Two qubits with XY exchange, and one mode with transverse coupling

With Pauli matrices X, Y, Z and an untruncated oscillator a, in units of a's quantum,
H = 0.5(Z₁ + Z₂) − 0.5(X₁X₂ + Y₁Y₂) + a†a + 0.8(X₁ + X₂)(a + a†).
Bound the ground energy E from below, by sums of squares and by constraints on the ground state's moments.

Bounds are rounded outwards (lower ones down, upper ones up). Gaps and percentages come from the printed numbers, unless stated otherwise.

H is real and commutes with Z₁Z₂(−1)^(a†a) and the relabelling (2 → 1, 1 → 2). A Ritz state with up to 16 quanta gives E ≤ −3.1738927, which is S ≈ 2.17 below the uncoupled level at −1.000. Dropping the square A†A with A = 0.8(X₁ + X₂) + a leaves −1.28 + 0.5(Z₁ + Z₂) − 1.78X₁X₂ − 0.5Y₁Y₂, so E ≥ −3.5600, a gap of 0.18 S.

Any other squares A†A may be dropped too, if what remains acts on the qubits alone. Letting A combine a, a† and qubit operators of the same symmetry gives −3.2611, closing 77% of that gap. Further terms in A, the best pair first, with the runners-up in brackets:
Z₁Z₂a and Z₁Z₂a†: −3.1980, 94% closed (in their place, the pair with Y₁Y₂a would reach about −3.1992 and that with X₁X₂a −3.2599).

Rounded, such a certificate is H = R + Σ Qᵢⱼvᵢ†vⱼ, with Q positive semidefinite and given by its lower triangle:
v = (X₁ + X₂, i(Y₁ + Y₂), X₁Z₂ + Z₁X₂, i(Y₁Z₂ + Z₁Y₂), a, a†, Z₁Z₂a, Z₁Z₂a†),
Q = [0.331; −0.071, 0.127; 0.029, −0.119, 0.127; −0.068, 0.029, −0.071, 0.331; 0.38, −0.029, −0.029, −0.02, 0.485; 0.02, −0.029, 0.029, −0.02, 0, 0.015; −0.02, −0.029, −0.029, 0.38, 0.014, 0, 0.485; −0.02, 0.029, −0.029, 0.02, 0, −0.014, 0, 0.015].
Expanding reproduces H's terms with oscillators, here up to adjoints and relabelling:
X₁a: 0.38 + 0.02 + 0.38 + 0.02 = 0.8
a†a: 0.485 + 0.015 + 0.485 + 0.015 = 1
iY₁a: 0.029 − 0.029 + 0.029 − 0.029 = 0
X₁Z₂a: −0.029 + 0.029 − 0.029 + 0.029 = 0
iY₁Z₂a: 0.02 − 0.02 + 0.02 − 0.02 = 0
Z₁Z₂a†a: 2·0.014 − 2·0.014 = 0
What remains is R = −1.862 + 0.1(Z₁ + Z₂) − 1.348X₁X₂ − 0.736Y₁Y₂ − 0.72Z₁Z₂, whose lowest eigenvalue gives E ≥ −3.226. This short version closes 87% of the first gap.

Allowing every A that is linear in the oscillator is the same as minimizing ⟨H⟩ over moments of degree 2 with all ⟨A†A⟩ ≥ 0, and gives −3.1980. An eigenstate also has ⟨[H, O]⟩ = 0, which that optimum violates. Of the most violated cases, these four gain most, with shares from unrounded bounds:
[H, X₁a] = −0.8 − 0.8X₁X₂ − X₁a + iY₁a + iZ₁Y₂a has the mean 0.078. Imposed alone, it closes 27% of what is left.
[H, X₁X₂a²] = −1.6(X₁a + X₂a) − 2X₁X₂a² + i(X₁Y₂a² + Y₁X₂a²) has the mean 0.10. Imposed alone, it closes 2.4% of what is left.
[H, X₁Z₂a] = −0.8Z₂ − 0.8iX₁Y₂ + iY₂a − X₁Z₂a + iY₁Z₂a − 1.6i(X₁Y₂a² + X₁Y₂a†a) has the mean −0.013. Imposed alone, it closes under 1% of what is left.
[H, iY₁Z₂a] = 0.8(Y₁Y₂ − Z₁Z₂) + X₂a + X₁Z₂a − iY₁Z₂a + 1.6(Y₁Y₂a² + Y₁Y₂a†a − Z₁Z₂a² − Z₁Z₂a†a) has the mean 0.078. Imposed alone, it closes under 1% of what is left.
A ground state has ⟨O†[H, O]⟩ ≥ 0 as well, since O cannot lower its energy. One case limits the fourth moment:
O = a²: ⟨1.6(X₁a†²a + X₂a†²a) + 2a†²a²⟩ ≤ 0.

In the table O runs over the products whose commutator fits the degree, and ⟨Oᵢ†[H, Oⱼ]⟩ is a positive matrix.
constraints | moments | lower bound | gap/S | time
degree 2: squares | 19 | −3.1980 | 0.011 | 10 ms
and [H, O] | 19 | −3.1771 | 0.0015 | 10 ms
and O†[H, O] | 19 | −3.1771 | 0.0015 | 40 ms
degree 4: squares alone | 44 | −3.1980 | 0.011 | 40 ms
and O†[H, O] for O = a² | 44 | −3.1774 | 0.0016 | 30 ms
and [H, O] | 44 | −3.17487 | 4.5e-4 | 30 ms
and O†[H, O] | 44 | −3.1739014* | 4.0e-6 | 0.1 s
*Proved, but the solver was too inaccurate to tell whether these constraints give more.
Squares of degree 4 alone gain nothing, as their quartic terms cannot cancel. The solver's residuals are bounded with the ground state's ‖aᵏψ‖ ≤ 1.6ᵏ, which follows from taking those powers for O. Maximizing ⟨H⟩ under the last row's constraints gives E ≤ −3.1724 with no trial state.

With ⟨H⟩ held below the Ritz bound, the sixth row encloses these moments of the equal mixture of ground states:
moment | first row's optimum (uncertified) | proved
⟨Z₁⟩ | −0.131 | [−0.167, −0.160]
⟨X₁X₂⟩ | 0.979 | [0.966, 0.970]
⟨Y₁Y₂⟩ | 0.188 | [0.11, 0.13]
⟨X₁a⟩ | −1.531 | [−1.534, −1.526]
⟨a²⟩ | 2.450 | [2.44, 2.46]
⟨a†a⟩ | 2.417 | [2.41, 2.44]